The ground-state spin of Ni₇Cr₃ as a trivalent cage of 1 triangle, 3 quadrilaterals and 3 pentagons

Sites 1, 5, 6 are Cr³⁺ (s = 3/2); sites 2, 3, 4, 7, 8, 9, 10 are Ni²⁺ (s = 1). H = Σ J Sᵢ·Sⱼ over 15 bonds (model values, cm⁻¹):
J = 20 on 1–5, 1–6, 5–6
J = 10 on 2–3, 2–8, 3–4, 3–9, 4–10, 7–8, 7–10, 8–9, 9–10
J = −4 on 1–2, 4–5, 6–7
Without diagonalizing, which total spin from 1/2 to 23/2 has the least energy E(S)? M is the total Sᶻ.

Bounds are rounded outwards (lower ones down, upper ones up). Differences and the percentage come from the printed bounds.

Lieb–Mattis fails on the loop 1–5–6–1, with its 3 antiferromagnetic bonds. A best collinear state turns 2, 4, 5, 6, 7, 9 down and frustrates 1–2, 5–6, for an energy −243 + 2×51 = −141 and |M| = 5/2.

S(A) sums the spins on the sites A, and a ⊗ b → c gives the sizes of two spins and of their sum. In a coupled state Sᵢ acts as gᵢS(A) (projection theorem), with g = 1 at first. Joining A to B adds the energy K times the product S(A)·S(B), where K = Σ J gᵢgⱼ over the bonds between them:
  Align S(2,7,9) to 3: g = 1/3.
  Align S(3,10) to 2: g = 1/2.
  S₁ with S₆, 3/2 ⊗ 3/2 → 1: product (2 − 3.75 − 3.75)/2 = −2.75, K = 20, energy −55; g scales by 1/2 and 1/2.
  S(2,7,9) with S₈, 3 ⊗ 1 → 2: product (6 − 12 − 2)/2 = −4, K = 3×10×(1/3) = 10, energy −40; g scales by (12 − 4)/6 = 4/3 and −1/3.
  S(2,7,8,9) with S₄, 2 ⊗ 1 → 3: product (12 − 6 − 2)/2 = 2, K = 0, energy 0; g scales by (6 + 2)/12 = 2/3 and 1/3.
  S(2,4,7,8,9) with S(3,10), 3 ⊗ 2 → 1: product (2 − 12 − 6)/2 = −8, K = 4×10×(8/27)×(1/2) + 2×10×(1/3)×(1/2) = 250/27, energy −2000/27; g scales by (12 − 8)/2 = 2 and −1.
  S(1,6) with S₅, 1 ⊗ 3/2 → 1/2: product (0.75 − 2 − 3.75)/2 = −2.5, K = 2×20×(1/2) = 20, energy −50; g scales by (2 − 2.5)/0.75 = −2/3 and 5/3.
  S(1,5,6) with S(2,3,4,7,8,9,10), 1/2 ⊗ 1 → 3/2: product (3.75 − 0.75 − 2)/2 = 0.5, K = −2×4×(−1/3)×(16/27) − 4×(2/3)×(5/3) = −232/81, energy −116/81.
So min E ≤ −55 − 40 − 2000/27 − 50 − 116/81 = −17861/81, with S = 3/2. A matrix-product state certifies E(3/2) ≤ −225.01. Any sector with a lower bound above that is out.

Split H − 30M into solvable pieces, whose minima add up to a lower bound. M′ is a piece's own M:
  −4 S₁·S₂ is least at 3/2 ⊗ 1 → 5/2: 4×(−1.5) = −6; likewise S₄·S₅ and S₆·S₇
  5 S₃·S(2,4) − 10M′ is least at 1 ⊗ 2 → 1: 5×(−3) − 10×1 = −25; likewise S₈·S(2,7) and S₁₀·S(4,7)
  10 S(1,5,6)² − 30M′ is least at spin 1/2: 10×0.75 − 30×(1/2) = −7.5
  5 S(2,9)·S(3,8) − 10M′ is least at 2 ⊗ 2 → 1: 5×(−5) − 10×1 = −35; likewise S(3,10)·S(4,9) and S(7,9)·S(8,10)
Bonds in several pieces get their full J: 2×5 = 10 on 2–3, 3–9 (and bonds equivalent by symmetry). The pieces' fields total 30 on 1, 5, 6; 3×10 = 30 on 2, 3, 4, 7, 8, 9, 10. Subtract the squares' s(s+1) terms, 112.5. The sum is −3×6 − 3×25 − 7.5 − 3×35 − 112.5 = −318, so at M = S, E(S) ≥ −318 + 30S. That reaches −225.01 at S ≈ 3.10, and excludes S ≥ 7/2.

A moment bound minimizes ⟨H⟩ requiring only ⟨O†O⟩ ≥ 0 for spin polynomials O of a given degree (at degree 3, scalars and vectors on connected sites), and that S² acts as S(S+1) in the moments used. Optimality adds two facts about a sector's lowest state: ⟨[H, Sᵢ·Sⱼ×Sₖ]⟩ = 0, and ⟨[O, [H, O]]⟩ ≥ 0 for O = Σ c Sᵢ·Sⱼ. Certified bounds on E(S) (costs are for S = 3/2):
S | multiplets | degree 1 (12 moments, <0.1 s) ≥ | degree 2 (216, <0.1 s) ≥ | + optimality (216, 0.2 s) ≥ | + degree 3 (1010, 1 s) ≥ | trial ≤
1/2 | 1941 | −295.73 | −228.70 | −228.15 | −226.15 | −222.77
3/2 | 3321 | −296.92 | −228.00 | −227.59 | −226.32 | −225.01
5/2 | 3830 | −284.30 | −212.53 | −212.18 | −210.64 | −209.65
The spins not listed are already excluded.

Degree 1 removes none; degree 2 removes S = 5/2; optimality removes none; degree 3 removes none. E(3/2) is enclosed to 1.31 cm⁻¹ (0.58% of 225.01). The bounds don't decide between S = 1/2 and 3/2. The trial energy for S = 1/2 is 2.24 cm⁻¹ above that for 3/2, and E(1/2) is enclosed to 3.38. The collinear 5/2 is ruled out.

Uncertified mean ⟨Sᶻᵢ⟩ at M = S = 3/2 in the last relaxation (trial state in brackets): 0.10 (0.17) on {1,5,6}, 0.61 (0.64) on {2,4,7}, −0.39 (−0.51) on {3,8,10}, 0.54 (0.58) on {9}. Over all sites they add up to M, apart from rounding.